A strict-correlation bound on the ground state of two electrons hopping on 12 sites of a square lattice

A finite lattice model has two spin-polarized electrons, at most one per site. The sites are A (0,0), B (1,0), C (2,0), D (3,0), E (0,1), F (1,1), G (2,1), H (3,1), J (4,1), K (0,2), L (1,2), M (2,2):

  A B C D
  E F G H J
  K L M

The Coulomb pair energy 36/r is rounded to w = 36, 25, 18, 16, 13, 12, 11, 10, 9, 9 at squared distances r² = 1, 2, 4, 5, 8, 9, 10, 13, 16, 17. An attraction −w to each of K and L (−50 on the site itself) gives the rounded site energies v = A −34, B −34, C −29, D −23, E −61, F −61, G −41, H −27, J −20, K −86, L −86, M −54. With n_i counting the particles on site i, the Hamiltonian is Ĥ = T + Σ v_i n_i + W, where W is the total repulsion and T hops with amplitude −t = −2 along the bonds AB, AE, BC, BF, CD, CG, DH, EF, EK, FG, FL, GH, GM, HJ, KL, LM. E₀ is its lowest eigenvalue.

Bounds are rounded outwards (lower ones down, upper ones up). Gaps come from the printed numbers.

The pair energies are
   B  C  D  E  F  G  H  J  K  L  M
A 36 18 12 36 25 16 11  9 18 16 13
B    36 18 25 36 25 16 11 16 18 16
C       36 16 25 36 25 16 13 16 18
D          11 16 25 36 25 10 13 16
E             36 18 12  9 36 25 16
F                36 18 12 25 36 25
G                   36 18 16 25 36
H                      36 11 16 25
J                          9 11 16
K                            36 18
L                               36

Upper bounds. Without hopping, the best configuration (list of occupied sites) is KL, with repulsion 36 and site energy −172, so E₀ ≤ −136. A trial vector from diagonalizing 66 states gives E₀ ≤ −136.84166, with ⟨n⟩ = A 7×10⁻⁵, B 7×10⁻⁵, C 3×10⁻⁶, D 3×10⁻⁸, E 0.02, F 0.02, G 0.0005, H 2×10⁻⁶, J 4×10⁻⁹, K 0.98, L 0.96, M 0.02. Gaps are relative to the 0.84166 that hopping gains.

Lower bounds. For any potential u, Ĥ = (T + Σ (v_i + u_i) n_i) + (W − Σ u_i n_i). The first part describes free fermions, and is at least the sum of its lowest filled levels, which are rounded down here. The second is classical, and is at least its minimum over the 66 configurations.
1. Take u = 0. The filled levels sum to −88.21923 − 84.22510 = −172.44433. The classical minimum is 9, at AJ (tied with EJ and JK). So E₀ ≥ −163.44433 (gap 3161%).
2. Take u = −v, which leaves bare hopping. The filled levels sum to −5.92611 − 3.96607 = −9.89218. The classical minimum is 36 − 172 = −136, at KL. So E₀ ≥ −145.89218 (gap 1075%).
3. Take the mean field of the trial occupations, Σ_{j≠i} w_ij ⟨n_j⟩, rounded and shifted: u = (14, 15, 9, 3, 40, 40, 21, 7, 0, 16, 17, 33). The filled levels sum to −71.67424 − 67.57433 = −139.24857. The classical minimum is 16 − 73 = −57, at EM. So E₀ ≥ −196.24857 (gap 7058%).
4. Maximize over u, which is Kohn–Sham theory with the strictly correlated functional, and round: u = (8, 10, 8, 5, 17, 26, 17, 8, 0, 28, 37, 19). The filled levels sum to −58.71448 − 49.13611 = −107.85059. The classical minimum is 16 − 45 = −29, at AL (tied with 10 others). So E₀ ≥ −136.85059 (gap 1.1%).

Before u is rounded, mixtures of the free ground states and of the classical minima share one density, A 0.0001, B 0.0001, C ≈0, D ≈0, E 0.02, F 0.02, G 0.0005, H ≈0, J ≈0, K 0.98, L 0.96, M 0.02 (uncertified). The determinant of the filled levels is itself a trial state, with energy at most −136.8. The gap of 0.00893 has two sources: the trial vector lies 0.00319 above step 4's sum of levels and 0.00574 above its classical minimum. Four of the vector's likeliest configurations are
configuration | repulsion W | Σu | W − Σu above its minimum | probability
KL | 36 | 65 | 0 | 0.943
KM | 18 | 47 | 0 | 0.019
FK | 25 | 54 | 0 | 0.019
EL | 25 | 54 | 0 | 0.018

Changing the hopping, with u optimized anew and each gap relative to that hopping's gain:
t | E₀ ≥, with u = 0 | E₀ ≥, best u | E₀ ≤ | gap
1 | −163.2 | −136.21387 | −136.21327 | 0.28%
2 | −163.5 | −136.85059 | −136.84166 | 1.1%
8 | −170.0 | −148.48 | −147.44 | 9.1%
20 | −204.5 | −194.46 | −190.95 | 6.4%
80 | −486.1 | −479.64 | −475.89 | 1.1%